Densest packings on the flattened diamond lattice that avoid given separations

The infinite flattened diamond lattice has sites (0,0,0), (1,1,1), repeated with periods (0,0,4), (2,0,2) and (0,2,2), with metric R² = 7x² + 7y² + z². Each site has an occupation n = 0 or 1. Pairs fall into symmetry classes, and no two particles may form a pair of an excluded class.

class | R² | example | pairs per site
1 | 15 | (0,0,0) to (1,1,1) | 2
2 | 16 | (0,0,0) to (0,0,4) | 1
3 | 23 | (0,0,0) to (−1,1,3) | 2
4 | 32 | (0,0,0) to (2,0,2) | 4
5 | 39 | (0,0,0) to (1,1,5) | 2
6 | 56 | (0,0,0) to (2,2,0) | 2
7 | 63 | (0,0,0) to (−1,1,7) | 2
8 | 64 | (0,0,0) to (2,0,6), Δz = ±6 | 4

Bound the greatest density θ of this hard-core gas, over all configurations, when the excluded classes are {1, 2, 3, 4, 5}, {1, 2, 3, 4, 5, 6}, {1, 2, 3, 4, 5, 6, 7} or {1, 2, 3, 4, 5, 6, 7, 8}.

An inequality that holds in every state of a small cluster can be averaged over all the cluster's symmetry images. That makes it a linear constraint on θ = ⟨n⟩ in any configuration, periodic or not. Below, a, b, c, … are the values on a cluster's sites, in order, and brackets give the classes of their pairs.

Excluding {1, 2, 3, 4, 5}.
On the pair a (0,0,0), b (1,1,1) [excluded], ⟨(1−a)(1−b)⟩ = 1 − 2θ ≥ 0. Hence θ ≤ 1/2.
On the triangle a (0,0,0), b (1,1,1), c (0,0,4) [all pairs excluded], only one particle fits, so 1 − 3θ ≥ 0. Hence θ ≤ 1/3.
On a (1,−1,−1), b (0,0,0), c (1,1,1), d (2,0,2), e (1,−1,3), f (0,0,4) [all pairs excluded], only one particle fits, so 1 − 6θ ≥ 0. Hence θ ≤ 1/6.
With particles only where z ≡ 1 mod 6 (6-site cell, space group I-4m2), θ = 1/6 is attained.

Excluding {1, 2, 3, 4, 5, 6}.
On a (1,1,−3), b (2,0,−2), c (0,2,−2), d (1,−1,−1), e (−1,1,−1), f (0,0,0), g (−1,−1,1), k (1,1,1), l (2,0,2), m (0,2,2), o (1,−1,3), p (−1,1,3), r (0,0,4), s (2,2,4), t (1,1,5), u (2,0,6), v (0,2,6), w (1,−1,7), β (−1,1,7), γ (0,0,8), add these lines, whose means follow the arrows:
  −(d + e + l + m + o + p + u + v) − 2(f + k + r + t) → −16θ
  du + ev − (as + gγ) → 0, in a further class 7, with R² = 63
  dt + et + fu + fv − (bs + cs + gw + gβ) → 0, in a further class 8, with R² = 64
Over 258 allowed states the least sum is −2, so 1 − 8θ ≥ 0. Hence θ ≤ 1/8.
With particles only where 2x + z ≡ 1 mod 8 (8-site cell, space group I-42m), θ = 1/8 is attained.

Excluding {1, 2, 3, 4, 5, 6, 7}. The bound θ ≤ 1/8 still holds.
With the same packing, θ = 1/8 is attained.

Excluding {1, 2, 3, 4, 5, 6, 7, 8}. The bound θ ≤ 1/8 still holds.
With the same packing, θ = 1/8 is attained.

excluded classes | sites in the largest cluster that the bound uses | upper bound | packing's density | gap relative to that density
{1, 2, 3, 4, 5} | 6 | 1/6 | 1/6 | 0
{1, 2, 3, 4, 5, 6} | 20 | 1/8 | 1/8 | 0
{1, 2, 3, 4, 5, 6, 7} | 20 | 1/8 | 1/8 | 0
{1, 2, 3, 4, 5, 6, 7, 8} | 20 | 1/8 | 1/8 | 0